The anatomy of a DQG certificate for quintet FeO₂, (14e, 10o)

The model geometry, chosen for the quintet, is C2v, with these bond lengths in Å: each Fe–O 1.60. Angle: O1–Fe–O2 116°. H is the Coulomb Hamiltonian of 14 electrons in the 10 natural orbitals of a ⁵B₂ CASSCF/cc-pVDZ solution, with 14 inner orbitals (7 a₁, 2 b₁, 5 b₂) kept full. This finite model is defined by its integrals in double precision, and its lower bounds say nothing about the continuum.

Orbitals (C2v labels; main atomic weights):
1 (a₁): π(Fe–O); O 2p 82%, Fe 3d 16%
2 (a₂): π(Fe–O); O 2p 61%, Fe 3d 39%
3 (b₁): π(Fe–O); O 2p 75%, Fe 3d 23%
4 (a₁): mixed; O 2p 79%, Fe 3d 19%
5 (b₂): σ(Fe–O); Fe 3d 51%, O 2p 46%
6 (a₂): π*(Fe–O); Fe 3d 60%, O 2p 39%
7 (b₁): π*(Fe–O); Fe 3d 76%, O 2p 23%
8 (a₁): π*(Fe–O); Fe 3d 79%, O 2p 20%
9 (a₁): on Fe; Fe 3d 80%, O 2p 11%
10 (b₂): σ*(Fe–O); O 2p 54%, Fe 3d 44%

The determinant Φ with occupations |2222211110⟩ and unpaired spins up lies at −1411.8923 hartree. E is H's lowest quintet eigenvalue, in millihartree (mEh) from there, and −E will be called the correlation energy. Which spin and symmetry blocks of the D, Q and G conditions carry the lower bound, and which squares hold its slack?

Energy bounds are rounded outwards (lower ones down, upper ones up). The gaps and percentages that follow come from the printed numbers, except the channels' shares in Φ and Ψ, which are rounded to add up to 100%.

⟨H⟩ is linear in the one- and two-electron density matrices (the moments), so its minimum under conditions that every state obeys is a lower bound, here certified in interval arithmetic. The minimizing moments are called the optimum. With annihilators a, occupations n = a†a and their total N, ⟨B†B⟩ ≥ 0 for any linear combination B of monomials aa (D), a†a† (Q) or a†a (G). For aaa (T1) or a†aa (T2), the three-electron terms cancel in ⟨B†B + BB†⟩ ≥ 0. T2′ is ⟨B†B + CC†⟩ ≥ 0, where C is of type a†aa and B adds single annihilators to it. The moments are averaged over the quintet (Φ's and Ψ's below, too), and obey the sum rules ⟨S²⟩ = 6 and ⟨X(N − 14)⟩ = 0 for X = 1 or a†a. So the 14 electrons form 25 singlet and 66 triplet pairs, and the 6 holes 3 and 12. The singlet operators are P(p,q) = (a_p↑a_q↓ + a_q↑a_p↓)/√2, P(p,p) = a_p↑a_p↓ and C(p,q) = (a†_p↑a_q↑ + a†_p↓a_q↓)/√2, and the triplets are represented by R(p,q) = a_p↑a_q↑ and M(p,q) = a†_p↑a_q↓. Each condition thus splits into a singlet and a triplet channel, which are matrices with a row for each operator.

Full CI (572 ⁵B₂ functions) gives a state Ψ with the leading weights |2222211110⟩ 0.729, |2211221111⟩ 0.025, |2221111211⟩ 0.021, |2122121111⟩ 0.021, |2222111111⟩ 0.020, |2220211112⟩ 0.019 and occupations 1.981, 1.906, 1.901, 1.826, 1.822, 1.105, 1.085, 1.048, 1.017, 0.310. Another quintet lies only about 47 mEh higher, so an optimum may resemble a mixture of states more than Ψ. Ψ proves E ≤ −232.03 and is numerically exact, so a lower bound's gap to that is its own slack. DQG gives E ≥ −284.8 in 0.4 s, a gap of 52.77 mEh, or 23% of the correlation energy.

The multipliers found write H − L = Σ w B†B, with L the bound and w ≥ 0 in mEh, up to the sum rules and the spin average. So in Φ the squares add up to −L = 284.8 mEh. These are the largest, with the leading terms of each normalized B (all such details are uncertified).
block | terms of B that annihilate Φ | its other terms | w | ⟨B†B⟩ in Φ | product
G singlet A₁ | 0.45 C(5,10) + 0.39 C(2,6) + 0.29 C(3,7) + … | −0.26 C(9,9) − 0.22 C(8,8) − 0.21 C(7,7) + 0.21 C(10,5) + 0.20 C(6,2) + … | 1598 | 0.10 | 160
G singlet B₂ | 0.51 C(4,10) − 0.38 C(3,6) − 0.30 C(2,3) + … | 0.19 C(10,4) − 0.16 C(6,3) − 0.13 C(10,8) − 0.11 C(7,2) − 0.08 C(8,5) + … | 745 | 0.067 | 49.9
Q singlet A₁ | 0.49 P†(4,4) + 0.40 P†(3,3) + 0.37 P†(5,5) + … | 0.21 P†(10,10) | 294 | 0.043 | 12.6
Q triplet B₁ | 0.70 R†(3,4) − 0.55 R†(2,5) − 0.25 R†(4,7) + … | −0.16 R†(6,10) − 0.13 R†(7,8) + … | 416 | 0.018 | 7.49
That is 81% of the sum.

In Ψ they add up to the gap, and the bound would be exact if every B annihilated Ψ. These are the largest there.
block | terms of B that annihilate Φ | its other terms | w | ⟨B†B⟩ in Ψ | product
G singlet A₁ | 0.45 C(5,10) + 0.39 C(2,6) + 0.29 C(3,7) + … | −0.26 C(9,9) − 0.22 C(8,8) − 0.21 C(7,7) + 0.21 C(10,5) + 0.20 C(6,2) + … | 1598 | 0.0041 | 6.55
G singlet B₂ | 0.49 C(9,10) + 0.42 C(1,5) − 0.32 C(7,6) + … | −0.14 C(9,5) + 0.11 C(10,9) − 0.11 C(10,8) + 0.11 C(8,5) + 0.06 C(7,2) + … | 130 | 0.040 | 5.20
G singlet A₂ | 0.45 C(7,10) − 0.38 C(8,6) − 0.34 C(5,7) + … | 0.16 C(10,7) − 0.15 C(7,5) − 0.07 C(6,4) + 0.07 C(8,2) − 0.04 C(10,3) + … | 113 | 0.038 | 4.29
G singlet B₂ | 0.51 C(4,10) − 0.38 C(3,6) − 0.30 C(2,3) + … | 0.19 C(10,4) − 0.16 C(6,3) − 0.13 C(10,8) − 0.11 C(7,2) − 0.08 C(8,5) + … | 745 | 0.0054 | 4.02
That is 38% of the sum.

Each channel's share of those two sums, over all its squares before rounding, and the bound without it:
channel | rows | in Φ | in Ψ | E ≥ without it | factor on the gap
D singlet | 55 | < 1% | 1% | −284.9 | ×1.00
D triplet | 45 | < 1% | < 1% | −284.8 | ×1.00
Q singlet | 55 | 13% | 16% | −377.9 | ×2.76
Q triplet | 45 | 5% | 11% | −312.6 | ×1.53
G singlet | 100 | 81% | 69% | −1323 | ×20.7
G triplet | 100 | 1% | 3% | −285.3 | ×1.01

Without the G singlet, the optimum violates G, for example on orbitals 6, 7, 8 [π*(Fe–O)] and 10 [σ*(Fe–O)]. Take B₁ = a†₆↑a₇↑ and B₂ = a†₈↑a₁₀↑.
rounded mean of | Ψ | optimum
B₁†B₁ = (1−n₆↑)n₇↑ = n₇↑ − n₆↑n₇↑ | 0.173 | 0.178
B₂†B₂ = (1−n₈↑)n₁₀↑ = n₁₀↑ − n₈↑n₁₀↑ | 0.072 | −0.057
B₁†B₂ = a†₇↑a₆↑a†₈↑a₁₀↑ = a†₇↑a†₈↑a₁₀↑a₆↑ | 0.008 | −0.303
The last column's −0.057 for B₂ is already impossible, and the cross term makes it worse. For B = B₁ + B₂, ⟨B†B⟩ = 0.178 − 0.057 − 2×0.303 = −0.485, against 0.261 in Ψ.

Without the Q singlet, the optimum violates Q, for example on orbitals 2 [π(Fe–O)] and 6 [π*(Fe–O)]. Take B₁ = a†₆↑a†₆↓ and B₂ = a†₂↑a†₂↓.
rounded mean of | Ψ | optimum
B₁†B₁ = (1−n₆↑)(1−n₆↓) = 1 − n₆↑ − n₆↓ + n₆↑n₆↓ | 0.001 | 0.221
B₂†B₂ = (1−n₂↑)(1−n₂↓) = 1 − n₂↑ − n₂↓ + n₂↑n₂↓ | 0.000 | −0.032
B₁†B₂ = a₆↓a₆↑a†₂↑a†₂↓ = a†₂↑a†₂↓a₆↓a₆↑ | 0.000 | −0.159
The last column's −0.032 for B₂ is already impossible, and the cross term makes it worse. For B = B₁ + 2B₂, ⟨B†B⟩ = 0.221 − 4×0.032 − 4×0.159 = −0.543, against 0.001 in Ψ.

Without the Q triplet, the optimum violates Q, for example on orbitals 5 [σ(Fe–O)] and 10 [σ*(Fe–O)]. For B = a†₅↑a†₁₀↑, B†B = (1−n₅↑)(1−n₁₀↑) = 1 − n₅↑ − n₁₀↑ + n₅↑n₁₀↑ has the mean 0.015 in Ψ, but −0.033 in that optimum.

Dropping a single symmetry block of G gives these lower bounds, and factors on the gap.
symmetry | rows | singlet | triplet
A₁ | 28 | −1244 (×19.2) | −285.0 (×1.00)
A₂ | 24 | −311.2 (×1.50) | −284.8 (×1.00)
B₁ | 24 | −304.2 (×1.37) | −284.8 (×1.00)
B₂ | 24 | −436 (×3.87) | −284.9 (×1.00)

Adding three-index channels to DQG, one at a time:
added | rows | E ≥ | gap closed | seconds
T1 doublet | 330 | −280.9 | 7.4% | 0.9
T1 quartet | 120 | −284.8 | 0% | 0.6
T2′ doublet | 1010 | −248.80 | 68% | 5.6
T2′ quartet | 450 | −283.1 | 3.2% | 1.1
all four | 1910 | −248.80 | 68% | 7.6